Which orbitals give the best lower bound from a few operators: one C–N σ bond and one lone pair of aminoacetonitrile with its N1–C2 bond stretched to 2.70 Å

Aminoacetonitrile (C₂H₄N₂, SMILES NCC#N, with its heavy atoms numbered from the left), with its N1–C2 bond stretched from 1.46 to 2.70 Å. We keep 4 electrons in 3 atom-centred combinations of RHF/cc-pVDZ orbitals, and freeze the other 26. They are 1 = p(N1→C2), 2 = sp(C2→N1), 3 = sp(N1).

Let a_p and b_p remove an up and a down electron from orbital p, and E_pq = a_p†a_q + b_p†b_q. Then H = Σ h_pq E_pq + ½ Σ (pq|rs) (E_pq E_rs − δ_qr E_ps) is defined by these rounded integrals, with h_pq = h_qp and (pq|rs) = (qp|rs) = (rs|pq). Any others are set to zero. That can drop small repulsion integrals, apart from their mean field, which we add to h. With that and the rounding, this H is only a model of the active space. Energies are in millihartree.
h11 = −1846, h22 = −1158, h33 = −2099, h12 = −34, h13 = −77, h23 = −20
(11|11) = 648, (11|22) = 256, (11|33) = 600, (22|22) = 587, (22|33) = 229, (33|33) = 767
(12|12) = 7, (13|13) = 69
(11|12) = −18, (11|13) = 22, (22|12) = −13, (22|13) = 26, (22|23) = −4, (33|12) = −20, (33|13) = 3
(12|13) = 2, (13|23) = −4

E₀ is the lowest energy of this finite-basis H for 4 electrons with total spin 0. ⟨H⟩ is linear in the moments γ_pq = ⟨E_pq⟩ and Γ(pq|rs) = ⟨E_pq E_rs⟩ − δ_qr γ_ps, the spin-free one- and two-electron reduced density matrices (RDMs). As H is real, we can take the state to be real, with γ_pq = γ_qp and Γ(pq|rs) = Γ(rs|pq) = Γ(qp|sr). Minimizing ⟨H⟩ over all values of the moments that meet a chosen set of necessary conditions is a semidefinite program, and gives a lower bound (the variational 2-RDM method, or bootstrap).

Our operators are the excitations E_pq, the triplet excitations M_pq = √6 b_p†a_q, the singlet pairs S_pq = b_q a_p + b_p a_q, the triplet pairs T_pq = √6 a_q a_p, the hole pairs S† and T†, and c_p = √2 a_p and c†. The square roots only clear fractions. Averaging a state over all directions of its spin leaves γ and Γ unchanged, so we always do so, for trial states too. Then γ and Γ determine the averages of our operators' products. Normal ordering gives
⟨E_pq†E_rs⟩ = δ_pr γ_qs + Γ(qp|rs)
⟨M_pq†M_rs⟩ = 3δ_pr γ_qs − Γ(qp|rs) − 2Γ(qs|rp)
⟨S_pq†S_rs⟩ = Γ(pr|qs) + Γ(ps|qr)
⟨T_pq†T_rs⟩ = Γ(pr|qs) − Γ(ps|qr)
For holes, add 2δ_pq w_rs + 2δ_rs w_pq − δ_ps w_rq − δ_rq w_ps to each Γ(pq|rs), where w = δ − γ.

The N-representability conditions that we impose are:
- Sum rules, two for the number of electrons and one for the total spin: R = Σ γ_pp − 4, R_pq = Σ_r Γ(pq|rr) − 3γ_pq and V_pq = Σ_r Γ(pr|rq) are zero.
- Box bounds: 0 ≤ γ_pp ≤ 2, 0 ≤ Γ(pp|qq) ≤ 4, and any other γ is within ±1 and Γ within ±2.
- ⟨A†A⟩ ≥ 0 for each single operator A above.
- The square O†O has ⟨O†O⟩ ≥ 0 for every real combination O of the operators in a chosen basis, so that their moment matrix ⟨A†B⟩ is positive semidefinite. It has a block for each type of operator, and the constant 1 counts as type E. Complete blocks give the P (S, T), Q (S†, T†) and G (E, M) conditions. With only two holes, Q alone would already be exact.

This H is small enough to diagonalize, so we do that first. To make a trial state, we take the main kets of the exact lowest state, and optimize and round their amplitudes. This trial state, which we don't normalize, gives an upper bound. In its kets, pq creates the singlet pair a_p†b_q† + a_q†b_p†, and pp creates a_p†b_p†.
ψ = 50|12 33⟩ + 20|22 33⟩ + 19|11 33⟩ − 4|11 23⟩ − 2|11 22⟩ − |13 22⟩
Its energy is U ≈ −4653.167, and its correlation energy, counted from the determinant of its most occupied natural orbitals, is 81. The orbitals hold 1.00, 1.01 and 1.99 electrons. By the gap we mean U minus the lower bound, and by a gain or loss a rise or fall of the lower bound. We also solve with complete blocks beforehand, and use that bound and E₀ to judge our progress and decide when to stop.

We start with an empty basis. The bound is then −5101.

A complete block is the same condition in any orbitals, but a few operators are not, and nor are the box bounds. We add up to 15 operators in these orbitals, and then start again in localized orbitals that span the same space. To set that budget, we made a first run in each set of orbitals, not shown here. Each could go past 15 operators while its gap was still large, but had to stop once it had 27 or more. They added 11 and 13 respectively. We took the smallest number, but at least 15. At each step we look for single operators or small groups that would rule out the current minimizer, and shortlist them, mainly by cheap estimates that use ψ. We try each candidate by solving again, and keep the one that raises the bound most per operator. Those that we show or work through are picked afterwards: the winner, and a sample that favours large gains and violations. Choices are made before rounding, and ties or very near ties are broken arbitrarily. Gains, losses and computed bounds follow from the rounded gaps, so a very small gain or loss shows as zero. Moments, matrix entries, weights and other diagnostics are each rounded from unrounded values, so they can disagree in the last digits, or show as zero when small. Numbers are computed in floating point unless they are called proved. Proved bounds are rounded outwards, and the windows between them come from the printed numbers, as do percentages. By the minimizer we mean the optimal moments, taken near their analytic centre if they aren't unique.

The dual solution is a certificate: it writes ⟨H⟩ as the bound plus nonnegative terms, such as weighted squares. A term's slack is its value in ψ, so the slacks add up to the gap and show where the bound, or ψ, falls short. In a tight certificate, an operator's square can therefore have a large weight only if the operator nearly annihilates ψ. A certificate's split into squares isn't unique, so squares that we quote in different places can come from different splits.

Step 1. The gap is 448. We try 22 candidates, and show 11.
Terms with most slack, taking at most one from each block: 69(2 + Γ(13|13)) has 137; 38(2 − Γ(13|33)) has 74; 40(1 − γ23) has 40.
(a) The minimizer has Γ(13|13) = −2 (−0.01 in ψ; coefficient 69 in ⟨H⟩, counting every term with this moment), Γ(12|31) = −2 (−0.01 in ψ; coefficient 4 in ⟨H⟩), Γ(12|13) = −2 (0.03 in ψ; coefficient 4 in ⟨H⟩), γ11 = 1, γ33 = 2, Γ(12|21) = 1 and Γ(13|31) = −1. For O = E31 + 0.8 E13 + 0.7 E21,
⟨O†O⟩ = [γ11 + Γ(13|31)] + 0.64[γ33 + Γ(13|31)] + 0.49[γ11 + Γ(12|21)] + 1.6Γ(13|13) + 1.4Γ(12|31) + 1.12Γ(12|13) = 0.00 + 0.64 + 0.98 − 3.20 − 2.80 − 2.24 = −6.62, against 1.6 in ψ.
Adding E13, E21 and E31 would constrain Γ(13|13), Γ(12|13) and Γ(12|31), whose box-bound terms have slack 137 + 8 + 8 = 153. They gain 159.
(b) The minimizer has Γ(11|11) = 0 and Γ(33|33) = 2. For O = S11† + S33†,
⟨O†O⟩ = [4 − 4γ11 + 2Γ(11|11)] + [4 − 4γ33 + 2Γ(33|33)] + 4Γ(13|13) = 0.00 + 0.00 − 8.00 = −8.00, against 0.22 in ψ.
Adding S11† and S33† would constrain Γ(13|13), whose box-bound term has slack 137. They gain 138.
Gains from other candidates: E13 and E31 → 130; E22 and E23 → 16; M12 and M31 → 8; M13 and M31 → 130; M31 and M33 → 40; S11, S12 and S33 → 141; S11 and S33 → 111; S13 and S33 → 38; S11†, S12† and S33† → 164.
We keep S11† and S33†.

Step 2. The gap is 310. We try 22 candidates, and show 12.
Terms with most slack: 38(2 − Γ(13|33)) has 74; 40(1 − γ23) has 40; 122(1 − γ12) has 40.
(a) The minimizer has Γ(13|33) = 2 (0.06 in ψ; coefficient 6 in ⟨H⟩), γ33 = 2, Γ(11|33) = 2, Γ(13|31) = −1 and Γ(33|33) = 2. For O = M33 + 0.8 M13,
⟨O†O⟩ = [3γ33 − 3Γ(33|33)] + 0.64[3γ33 − 2Γ(11|33) − Γ(13|31)] − 4.8Γ(13|33) = 0.00 + 1.92 − 9.60 = −7.68, against 1.6 in ψ.
Adding M13 and M33 would constrain Γ(13|33), whose box-bound term has slack 74. They gain 74.
(b) The minimizer has Γ(12|13) = −2 (0.03 in ψ; coefficient 4 in ⟨H⟩), γ11 = 1, γ22 = 1, Γ(11|11) = 0, Γ(22|33) = 2 and Γ(23|32) = −1. For O = S11† + S23†,
⟨O†O⟩ = [4 − 4γ11 + 2Γ(11|11)] + [2 − γ22 − γ33 + Γ(22|33) + Γ(23|32)] + 4Γ(12|13) = 0.00 + 0.00 − 8.00 = −8.00, against 0.40 in ψ.
Adding S23† would constrain γ23 and Γ(12|13), whose box-bound terms have slack 40 + 8 = 48. It gains 16.
(c) For O = S13 − 0.7 S33,
⟨O†O⟩ = [Γ(11|33) + Γ(13|31)] + 0.98Γ(33|33) − 2.8Γ(13|33) = 1.00 + 1.96 − 5.60 = −2.64, against 2.8 in ψ.
Adding S13 and S33 would constrain Γ(13|33), whose box-bound term has slack 74. They gain 38.
Gains from other candidates: E11 and E12 → 16; M12 and M21 → 14; M21 and M22 → 20; S11 and S12 → 20; S12† → 26; S12† and S13† → 70; S13† → 40; S22† → 14; c2† and c3† → 37.
We keep S13†, which puts a singlet pair into p(N1→C2) and sp(N1). Since S13† puts an electron into the nearly full sp(N1), it nearly annihilates ψ, and its square averages to only 0.0007 there. The new certificate has S13† in the square of S13† − 0.12 S33† + …, with weight 71.

Step 3. The gap is 269.8. We try 22 candidates, and show 10.
(a) The minimizer has Γ(13|23) = 2 (0.03 in ψ; coefficient −8 in ⟨H⟩), γ11 = 1, γ22 = 1, γ33 = 2, Γ(11|22) = 1, Γ(12|21) = 1 and Γ(33|33) = 2. For O = S33† − 0.8 S12†,
⟨O†O⟩ = [4 − 4γ33 + 2Γ(33|33)] + 0.64[2 − γ11 − γ22 + Γ(11|22) + Γ(12|21)] − 3.2Γ(13|23) = 0.00 + 1.28 − 6.40 = −5.12, against 1.0 in ψ.
Adding S12† would constrain γ23, γ12, Γ(11|12), Γ(13|23) and Γ(12|31), whose box-bound terms have slack 40 + 40 + 17 + 16 + 8 = 121. It gains 29.8.
(b) The minimizer has Γ(12|31) = −2 (−0.01 in ψ; coefficient 4 in ⟨H⟩) and Γ(12|23) = −2 (−0.13 in ψ; coefficient 0 in ⟨H⟩). For A = T12, B = T13 and C = T23,
⟨A†A⟩ = Γ(11|22) − Γ(12|21) = 0
⟨A†B⟩ = Γ(11|23) − Γ(12|31) = 3, ⟨B†B⟩ = Γ(11|33) − Γ(13|31) = 3
⟨A†C⟩ = Γ(12|23) − Γ(13|22) = −3, ⟨B†C⟩ = Γ(12|33) − Γ(13|32) = 3, ⟨C†C⟩ = Γ(22|33) − Γ(23|32) = 3
So O = A − 0.7B + 0.7C has ⟨O†O⟩ = −8.4, against 0.74 in ψ.
Adding T12, T13 and T23 would constrain Γ(12|23), Γ(12|33) and Γ(12|31), whose box-bound terms have slack 25 + 14 + 8 = 47. They gain 92.0.
(c) The minimizer has Γ(12|12) = −2 (0.13 in ψ; coefficient 7 in ⟨H⟩), Γ(11|11) = 0 and Γ(22|22) = 0. For O = S11† + S22†,
⟨O†O⟩ = [4 − 4γ11 + 2Γ(11|11)] + [4 − 4γ22 + 2Γ(22|22)] + 4Γ(12|12) = 0.00 + 0.00 − 8.00 = −8.00, against 1.0 in ψ.
Adding S22† would constrain Γ(12|12), whose box-bound term has slack 15. It gains 14.0.
Gains from other candidates: E11 and E12 → 15.8; E11, E12 and E21 → 23.4; M11, M13 and M21 → 27.8; S11 and S12 → 19.6; S11 and S22 → 14.0; S23† → 16.0; c1†, c2† and c3† → 92.0.
We keep T12, T13 and T23. The new certificate has T23 in the square of T13 − T23 − 0.5 T12, with weight 17, and its cross terms with T23 supply −34 of the coefficient −40 of Γ(12|33) in ⟨H⟩.

In tables, O combines the new operators, and perhaps some already in the basis, so that its square has a negative average at the minimizer.

Step 4. The gap is 177.8. We try 22 candidates, and show 9.
Terms with most slack: the square of T13 − T23 − 0.47 T12 with weight 17 has 31; the square of S22† with weight 76 has 19.
The off-diagonal moments that lower the minimizer's energy most, relative to ψ, are Γ(11|12) = 2 (0.33 in ψ; coefficient −36 in ⟨H⟩), Γ(12|33) = 2 (1.34 in ψ; coefficient −40 in ⟨H⟩) and γ12 = 1 (0.67 in ψ; coefficient −68 in ⟨H⟩).
add | O | ⟨O†O⟩ | in ψ | gain
E11, E12 | E11 − 0.8 E12 | −2.5 | 0.73 | 15.8
M11, M21 | M21 + 0.8 M11 | −7.7 | 0.48 | 19.8
M21, M31 | M21 − M31 | −12 | 0.3 | 8.0
M23, M31 | M31 + 0.8 M23 | −7.7 | 1.7 | 15.9
S11, S12 | S11 − 0.8 S12 | −5.1 | 0.34 | 19.7
S22, S23 | S22 − 0.9 S23 | −6.4 | 1.0 | 15.9
S12† | S33† − 0.8 S12† | −5.1 | 1.0 | 33.7
S22† | S11† + S22† | −8.0 | 1.0 | 14.0
S23† | S11† + S23† | −8.0 | 0.40 | 8.0
We keep S12†, which puts a singlet pair into p(N1→C2) and sp(C2→N1). The new certificate has S12† in the square of S13† − 0.85 S11† − 0.68 S33† + 0.04 S12†, with weight 79, and its cross terms with S12† supply all of the coefficient −8 of Γ(13|23) in ⟨H⟩.

Step 5. The gap is 144.1. We try 22 candidates, and show 10.
(a) The minimizer has Γ(12|13) = −2 (0.03 in ψ; coefficient 4 in ⟨H⟩), γ11 = 1.00, γ22 = 1.00, γ33 = 2.00, Γ(11|11) = 0.00, Γ(22|33) = 2.00 and Γ(23|32) = −1.00. For O = S11† + S23†,
⟨O†O⟩ = [4 − 4γ11 + 2Γ(11|11)] + [2 − γ22 − γ33 + Γ(22|33) + Γ(23|32)] + 4Γ(12|13) = 0.00 + 0.00 − 8.00 = −8.00, against 0.40 in ψ.
Adding S23† gains 24.0.
(b) The minimizer has Γ(12|12) = −2 (0.13 in ψ; coefficient 7 in ⟨H⟩) and Γ(22|22) = 0.00. For O = S11† + S22†,
⟨O†O⟩ = [4 − 4γ11 + 2Γ(11|11)] + [4 − 4γ22 + 2Γ(22|22)] + 4Γ(12|12) = 0.00 + 0.00 − 8.00 = −8.00, against 1.0 in ψ.
Adding S22† gains 35.3.
(c) The minimizer has Γ(11|12) = 1.03 (0.33 in ψ; coefficient −36 in ⟨H⟩), Γ(11|22) = 1.00 and Γ(12|21) = 1.00. For O = M21 + 0.6 M11,
⟨O†O⟩ = [3γ11 − 2Γ(11|22) − Γ(12|21)] + 0.36[3γ11 − 3Γ(11|11)] − 3.6Γ(11|12) = 0.00 + 1.08 − 3.71 = −2.63, against 0.15 in ψ.
Adding M11 and M21 gains 74.9.
Gains from other candidates: E22, E32 and E33 → 16.1; M12 and M31 → 8.0; M13 and M21 → 8.0; M21 and M22 → 21.3; M22, M32 and M33 → 15.9; M23 and M33 → 15.9; S11 and S22 → 14.0.
We keep M11 and M21. To see why M21 and M11 go together, note that M21|11 33⟩ = −M11|12 33⟩. These kets have amplitudes 19 and 50 in ψ, so they cancel in M21 + 0.38 M11. Its square averages to 0.020 in ψ, against 0.39 for M21 alone. The new certificate has M11 in the square of M21 + 0.4 M11, with weight 46.

Step 6. The gap is 69.2. We try 22 candidates, and show 7.
Slack in each block or other part of the certificate, leaving out any that rounds to zero: box bounds 53, single operators 8, M 1, S† 3, T 4.
Terms with most slack: 8.0(2 − Γ(22|23)) has 16; 7.0(2 + Γ(12|12)) has 15; 22(2 − Γ(12|33)) has 14.
Off the diagonal, the energy is lowered most by Γ(12|33) = 2 (1.34 in ψ; coefficient −40 in ⟨H⟩), γ13 = 0.19 (0.06 in ψ; coefficient −154 in ⟨H⟩) and Γ(22|23) = 2 (0.02 in ψ; coefficient −8 in ⟨H⟩).
add | O | ⟨O†O⟩ | in ψ | gain
E12, E31 | E31 + 0.7 E12 | −1.8 | 1.0 | 6.1
M22, M32 | M32 + 0.8 M22 | −7.7 | 1.6 | 33.2
M31 | M21 + 0.8 M31 + 0.5 M11 | −0.72 | 0.017 | 3.4
M33 | M21 + M33 | −4.4 | 0.40 | 17.3
S22, S23 | S22 − 0.9 S23 | −6.1 | 1.0 | 14.4
S22† | S11† + S22† | −7.9 | 1.0 | 37.4
S23† | S23† + S33† | −7.7 | <0.01 | 41.5
We keep S23†, which puts a singlet pair into sp(C2→N1) and sp(N1). Since S23† puts an electron into the nearly full sp(N1), it nearly annihilates ψ, and its square averages to only 0.011 there. The new certificate has S23† in the square of S13† − 0.36 S33† − 0.18 S11† − 0.025 S23† + …, with weight 222, and its cross terms with S23† supply −11 of the coefficient −40 of Γ(12|33) in ⟨H⟩.

Step 7. The gap is 27.69. We try 12 candidates, and show 6.
Terms with most slack: 7.0(2 + Γ(12|12)) has 15; the square of T12 + 0.55 T23 − 0.47 T13 with weight 15 has 6; the square of S22† with weight 21 has 5.
(a) The minimizer has Γ(12|12) = −2 (0.13 in ψ; coefficient 7 in ⟨H⟩), γ11 = 1.10, γ22 = 1.05, Γ(11|11) = 0.30 and Γ(22|22) = 0.11. For O = S11† + S22†,
⟨O†O⟩ = [4 − 4γ11 + 2Γ(11|11)] + [4 − 4γ22 + 2Γ(22|22)] + 4Γ(12|12) = 0.20 + 0.02 − 8.00 = −7.78, against 1.0 in ψ.
Adding S22† would constrain Γ(12|12), whose box-bound term has slack 14.9. It gains 27.67.
(b) For O = S11 + S22,
⟨O†O⟩ = 2Γ(11|11) + 2Γ(22|22) + 4Γ(12|12) = 0.60 + 0.22 − 8.00 = −7.18, against 1.1 in ψ.
Adding S11 and S22 would constrain Γ(12|12), whose box-bound term has slack 14.9. They gain 12.71.
(c) The minimizer has Γ(11|22) = 1.10 (0.88 in ψ) and γ13 = 0.19 (0.06 in ψ; coefficient −154 in ⟨H⟩). For A = M21, B = M11 and C = M23,
⟨A†A⟩ = 3γ11 − 2Γ(11|22) − Γ(12|21) = 0.45
⟨A†B⟩ = −3Γ(11|12) = −1.04, ⟨B†B⟩ = 3γ11 − 3Γ(11|11) = 2.38
⟨A†C⟩ = 3γ13 − Γ(12|23) − 2Γ(13|22) = 0.60, ⟨B†C⟩ = −Γ(11|23) − 2Γ(12|31) = 0.04, ⟨C†C⟩ = 3γ33 − 2Γ(22|33) − Γ(23|32) = 2.38
So O = A + 0.4B − 0.2C has ⟨O†O⟩ = −0.15, against 0.048 in ψ.
Adding M23 gains 1.78.
Gains from other candidates: E12, E21 and E33 → 7.89; M12 → 14.88; M31 → 2.29.
We keep S22†, which puts a singlet pair into sp(C2→N1). Note that S22†|11 33⟩ = −S12†|12 33⟩. These kets have amplitudes 19 and 50 in ψ, so they cancel in S22† + 0.38 S12†. Its square averages to 0 in ψ, against 0.25 for S22† alone. The new certificate has S22† in the square of S22† + 0.4 S12† + 0.1 S23† + 0.016 S11†, with weight 110, and its cross terms with S22† supply all of the coefficient 7 of Γ(12|12) in ⟨H⟩.

With 11 operators added, the bound is −4653.191 and the gap is 0.024. We stop here, because little is left to gain in this way.

For a proof in whole numbers, we take the conditions that we chose, and leave out operators or split blocks wherever that loses little. We then search for whole numbers near their sum-of-squares certificate for 20⟨H⟩, by lattice reduction and simulated annealing, having found nothing good enough for 4⟨H⟩ or 10⟨H⟩. Each Gram matrix Z below is given by its lower triangle. It is positive semidefinite, since in Gaussian elimination every pivot is positive, and so Σ Z_AB ⟨A†B⟩ ≥ 0.

S13†: 6112
S33†: 30 4451
S22†: 0 0 2201
S23†: 770 260 220 2172
S11†: 220 345 35 20 2046
S12†: 280 −40 880 260 830 702
Pivots: 6112, 4451, 2201, 2038, 2010, 0.11

Sum rules: −10075 R + 3949 R11 − 2340 R12 + 520 R13 + 469 R22 − 560 R23 + 1939 R33 − 1561 V11 − 1700 V12 − 520 V13 + 999 V22 − 480 V23 − 3171 V33
Subtract the averages of all these from 20⟨H⟩. For example, these coefficients of 20⟨H⟩ split as follows:
γ12: −1360 = −8380 (S†) + 7020 (sum rules)
γ13: −3080 = −1520 (S†) − 1560 (sum rules)
Γ(11|12): −720 = 3320 (S†) − 4040 (sum rules)
Γ(12|21): 140 = 702 (S†) − 562 (sum rules)
Γ(12|22): −520 = 3520 (S†) − 4040 (sum rules)
Γ(12|33): −800 = 1540 (S†) − 2340 (sum rules)
Γ(13|31): 1380 = 6112 (S†) − 4732 (sum rules)
Γ(13|32): −160 = 1540 (S†) − 1700 (sum rules)
Every moment cancels, and the remainder is −93064.
So E₀ ≥ −93064/20. The computed bound was −4653.191, so this shorter proof gives up 0.009.

With the trial state, we have proved −4653.200 ≤ E₀ ≤ −4653.167, a window of 0.033, or 0.041% of ψ's correlation energy. Our earlier diagonalization gave E₀ ≈ −4653.191, so the lower bound is off by 0.009 and the upper by 0.024.

Now take localized orbitals. In terms of the first set of orbitals χ, they are:
1 = σ(N1–C2) ≈ 0.70χ1 + 0.71χ2
2 = sp(N1) ≈ χ3
3 = σ*(N1–C2) ≈ 0.71χ1 − 0.70χ2
The integrals are rounded afresh, so E₀ may change a little:
h11 = −1529, h22 = −2098, h33 = −1474, h12 = −66, h13 = −345, h23 = −42
(11|11) = 411, (11|22) = 391, (11|33) = 430, (22|22) = 766, (22|33) = 438, (33|33) = 476
(12|12) = 30, (13|13) = 181, (23|23) = 40
(11|12) = 17, (11|13) = 9, (11|23) = 19, (22|13) = 185, (22|23) = 4, (33|12) = 12, (33|13) = 21, (33|23) = 17
(12|23) = 34, (13|23) = −2

As before, we first diagonalize H, solve with complete blocks, and make a trial state:
ψ = 50|11 22⟩ − 22|22 33⟩ − 2|11 33⟩ − 2|12 33⟩
Its energy is U ≈ −4652.849, and its correlation energy, counted from its first ket, is 80. The orbitals hold 1.67, 1.99 and 0.33 electrons, each rounded separately.

With the same starting basis, the bound is −6245.

Steps 1 to 4, showing only what we keep:
step | gap | add | O | ⟨O†O⟩ | in ψ | gain
1 | 1592 | S12†, S23† | S12† + S23† | −8.0 | 0.01 | 792
2 | 800 | M13, M31 | M13 − 0.6 M31 | −5.0 | 0.14 | 284
3 | 516 | M12, M23, M33 | M23 − 0.7 M12 − 0.7 M33 | −16 | 0.5 | 297
4 | 219.4 | M32 | M23 − 0.7 M32 | −6.1 | 2.2 | 75.0

Step 5. The gap is 144.4. We try 22 candidates.
Slack by part: box bounds 128, single operators 1, M 15.
Terms with most slack: 34(2 − Γ(12|22)) has 67; 30(2 + Γ(12|12)) has 61.
Off the diagonal, the energy is lowered most by γ13 = 0.11 (0.00 in ψ; coefficient −690 in ⟨H⟩), Γ(11|12) = −1.82 (0.00 in ψ; coefficient 34 in ⟨H⟩) and Γ(12|12) = −2 (0.03 in ψ; coefficient 30 in ⟨H⟩).
As a check, we then solve for each operator not yet in block M, with these gains: M11 → 69.4; M21 → 67.4; M22 → 69.4.
And for each not yet in block S†: S11† → 67.2; S13† → 8.8; S22† → 69.9; S33† → 0.2.
The best of these is also the best of our candidates. We keep S22†, which puts a singlet pair into sp(N1).

Step 6. The gap is 74.5. We try 11 candidates, and show 7.
Terms with most slack: 30(2 + Γ(12|12)) has 61.
(a) The minimizer has Γ(12|12) = −2 (0.03 in ψ; coefficient 30 in ⟨H⟩), γ11 = 1.65, γ22 = 1.86 and Γ(12|21) = −1.43. For O = E21 + 0.9 E12,
⟨O†O⟩ = [γ11 + Γ(12|21)] + 0.81[γ22 + Γ(12|21)] + 1.8Γ(12|12) = 0.22 + 0.35 − 3.60 = −3.03, against 0.33 in ψ.
Adding E12 and E21 would constrain Γ(12|12), whose box-bound term has slack 61. They gain 48.7.
(b) The minimizer has Γ(11|11) = 1.57 and Γ(22|22) = 1.72. For O = S22† + 0.9 S11†,
⟨O†O⟩ = [4 − 4γ22 + 2Γ(22|22)] + 0.81[4 − 4γ11 + 2Γ(11|11)] + 3.6Γ(12|12) = 0.00 + 0.44 − 7.20 = −6.76, against 0.63 in ψ.
Adding S11† would constrain Γ(12|12), whose box-bound term has slack 61. It gains 59.8.
Gains from other candidates: M21 → 63.3; S11, S12 and S22 → 10.0; S11, S22 and S33 → 42.8; S13† → 6.6; S33† → 5.7.
We keep M21, which moves an electron from σ(N1–C2) to sp(N1) and flips its spin.

If a square averages to −v at the minimizer, forcing it up to zero should raise the bound by about kv²/2, where k is its stiffness. A new operator often gains more than that, since it allows other squares too. One extra solve gives the stiffness of every square: 1/k = gᵀ(∇²Φ)⁻¹g, where g is the gradient of that average with respect to the independent moments, and Φ = −μ Σ log det is the interior-point solver's barrier, summed over the blocks and scalar inequalities, at the central path's point with μ = gap/200. These estimates can be a poor guide, so we leave them out at steps where box bounds account for much of the gap, and out of a step's table, or its set of worked examples, if that has an estimate far above the gap.

Step 7. The gap is 11.21. We try 8 candidates, and show 5.
(a) The minimizer has Γ(22|22) = 1.733 (1.99 in ψ), γ22 = 1.865, γ33 = 0.49, Γ(23|23) = −0.22 and Γ(33|33) = 0.44. For O = S22† + 0.1 S33†,
⟨O†O⟩ = [4 − 4γ22 + 2Γ(22|22)] + 0.01[4 − 4γ33 + 2Γ(33|33)] + 0.4Γ(23|23) = 0.006 + 0.029 − 0.088 = −0.053, against 0.012 in ψ.
Adding S33† would give the enlarged matrix the lowest eigenvalue −0.076, whose eigenvector's square has stiffness 500, which suggests a gain of 1.4. It gains 3.87.
(b) The minimizer has Γ(22|22) = 1.73 (1.99 in ψ) and Γ(12|32) = −0.11 (0.00 in ψ; coefficient 68 in ⟨H⟩). For A = S13† and B = S22†,
⟨A†A⟩ = 2 − γ11 − γ33 + Γ(11|33) + Γ(13|31) = 0
⟨A†B⟩ = 2Γ(12|32) = −0.22, ⟨B†B⟩ = 4 − 4γ22 + 2Γ(22|22) = 0.01
So O = A + B has ⟨O†O⟩ = −0.43, against 0.005 in ψ.
Adding S13† would give eigenvalue −0.24 and stiffness 180, so we expect 5.2. It gains 7.68.
(c) The minimizer has Γ(12|32) = −0.11 (0.00 in ψ; coefficient 68 in ⟨H⟩) and Γ(11|13) = 0.13 (0.00 in ψ; coefficient 18 in ⟨H⟩). For A = M11, B = M23, C = M12 and D = M13,
⟨A†A⟩ = 3γ11 − 3Γ(11|11) = 0.24
⟨A†B⟩ = −Γ(11|23) − 2Γ(12|31) = −0.11, ⟨B†B⟩ = 3γ33 − 2Γ(22|33) − Γ(23|32) = 0.25
⟨A†C⟩ = 3γ12 − 3Γ(11|12) = 0.27, ⟨B†C⟩ = −3Γ(12|32) = 0.34, ⟨C†C⟩ = 3γ22 − 2Γ(11|22) − Γ(12|21) = 0.82
⟨A†D⟩ = 3γ13 − 3Γ(11|13) = −0.27, ⟨B†D⟩ = −2Γ(12|33) − Γ(13|32) = −0.23, ⟨C†D⟩ = 3γ23 − 2Γ(11|23) − Γ(12|31) = −0.11, ⟨D†D⟩ = 3γ33 − 2Γ(11|33) − Γ(13|31) = 1.06
So O = A + B − 0.6C + 0.4D has ⟨O†O⟩ = −0.34, against 0.35 in ψ.
Adding M11 would give eigenvalue −0.18 and stiffness 96, so we expect 1.6. It gains 3.47.
Gains from other candidates: S11† → 2.55; S11† and S33† → 10.04.
We keep S13†, which puts a singlet pair into σ(N1–C2) and σ*(N1–C2).

Step 8. The gap is 3.53. We try 7 candidates, and show 5.
Slack by part: M 3.32, S† 0.21.
Terms with most slack: the square of M23 − 0.83 M21 + 0.36 M33 − 0.14 M13 + … with weight 70 has 2.8.
(a) The minimizer has Γ(12|12) = −0.037 (0.03 in ψ; coefficient 30 in ⟨H⟩), Γ(23|23) = −0.14 (−0.07 in ψ; coefficient 40 in ⟨H⟩), γ11 = 1.674, γ22 = 1.976, γ33 = 0.35, Γ(11|11) = 1.66, Γ(13|13) = −0.73, Γ(22|22) = 1.96 and Γ(33|33) = 0.34. For O = S22† + 0.9 S11† + 0.5 S33†,
⟨O†O⟩ = [4 − 4γ22 + 2Γ(22|22)] + 0.81[4 − 4γ11 + 2Γ(11|11)] + 0.25[4 − 4γ33 + 2Γ(33|33)] + 3.6Γ(12|12) + 2Γ(23|23) + 1.8Γ(13|13) = 0.02 + 0.51 + 0.82 − 0.13 − 0.28 − 1.31 = −0.37, against 0.014 in ψ.
Adding S11† and S33† would give eigenvalue −0.19 and stiffness 160, so we expect 2.9. They gain 2.96, and separately they gain 0.54 and 0.94.
(b) The minimizer has Γ(33|33) = 0.345 (0.331 in ψ) and Γ(13|33) = −0.032 (0.000 in ψ; coefficient 42 in ⟨H⟩). For A = M33, B = M22, C = M23 and D = M13,
⟨A†A⟩ = 3γ33 − 3Γ(33|33) = 0.0144
⟨A†B⟩ = −Γ(22|33) − 2Γ(23|32) = −0.0138, ⟨B†B⟩ = 3γ22 − 3Γ(22|22) = 0.056
⟨A†C⟩ = −3Γ(23|33) = −0.0008, ⟨B†C⟩ = 3γ23 − 3Γ(22|23) = −0.002, ⟨C†C⟩ = 3γ33 − 2Γ(22|33) − Γ(23|32) = 0.059
⟨A†D⟩ = −3Γ(13|33) = 0.095, ⟨B†D⟩ = −2Γ(12|23) − Γ(13|22) = 0.018, ⟨C†D⟩ = −2Γ(12|33) − Γ(13|32) = −0.148, ⟨D†D⟩ = 3γ33 − 2Γ(11|33) − Γ(13|31) = 0.98
So O = A + 0.3B − 0.3C − 0.15D has ⟨O†O⟩ = −0.0041, against 0.016 in ψ.
Adding M22 would give eigenvalue −0.0085 and stiffness 3800, so we expect 0.14. It gains 0.30.
Gains from other candidates: M11 → 0.30; S11† → 0.54; S33† → 0.94.
We keep S11† and S33†. Note that S11†|22 33⟩ = S33†|11 22⟩. These kets have amplitudes −22 and 50 in ψ, so they cancel in S11† + 0.44 S33†. Its square averages to 0 in ψ, against 0.65 for S11† alone. The new certificate has S33† in the square of S11† + 0.44 S33† + 0.28 S22† − 0.19 S13† + …, with weight 66, and its cross terms with S33† supply 116 of the coefficient 181 of Γ(13|13) in ⟨H⟩.

With 13 operators added, the bound is −4653.418 and the gap is 0.569. We stop here, because little is left to gain in this way.

For a proof in whole numbers, we take the conditions that we chose, and leave out operators or split blocks wherever that loses little. We then search for whole numbers near their sum-of-squares certificate for 20⟨H⟩, by lattice reduction and simulated annealing, having found nothing good enough for 2⟨H⟩, 4⟨H⟩ or 10⟨H⟩. Each Gram matrix Z below is given by its lower triangle. It is positive semidefinite, since in Gaussian elimination every pivot is positive, and so Σ Z_AB ⟨A†B⟩ ≥ 0.

S12†: 4826
S22†: 230 4383
S13†: 20 340 4156
S23†: 1980 −130 330 3356
S11†: 400 150 −120 0 2118
S33†: −20 200 0 0 905 403
Pivots: 4826, 4372, 4130, 2504, 2068, 0.67

Sum rules: −10195 R + 977 R11 − 180 R12 + 3440 R13 + 2017 R22 + 720 R23 + 3387 R33 − 1103 V11 − 740 V12 − 2600 V13 − 3123 V22 − 40 V23 + 567 V33
Subtract the averages of all these from 20⟨H⟩. For example, these coefficients of 20⟨H⟩ split as follows:
γ12: −2640 = −3180 (S†) + 540 (sum rules)
Γ(12|21): 600 = 4826 (S†) − 4226 (sum rules)
Γ(12|33): 480 = 660 (S†) − 180 (sum rules)
Γ(13|13): 3620 = 3620 (S†)
Γ(13|31): 3620 = 4156 (S†) − 536 (sum rules)
Γ(23|23): 800 = 800 (S†)
Γ(23|32): 800 = 3356 (S†) − 2556 (sum rules)
The remainder is −93072 + 80Γ(11|33), which by the box bounds is at least −93072.
So E₀ ≥ −93072/20. The computed bound was −4653.418, so this shorter proof gives up 0.182.

With the trial state, we have proved −4653.600 ≤ E₀ ≤ −4652.849, a window of 0.751, or 0.94% of ψ's correlation energy. Our earlier diagonalization gave E₀ ≈ −4653.418, so the lower bound is off by 0.182 and the upper by 0.569.

Each set of orbitals has its own trial state, and complete blocks would leave them gaps of 0.024 and 0.569. So to compare them, we give how far each gap is above that:
operators added, at most | atom-centred orbitals | localized orbitals
0 | 448 | 1591
3 | 269.8 | 799
5 | 269.8 | 515
8 | 144.1 | 143.8
10 | 27.67 | 10.64
13 | 0.000 | 0.000
The search in atom-centred orbitals stopped at 11 operators, so its column can't improve beyond that.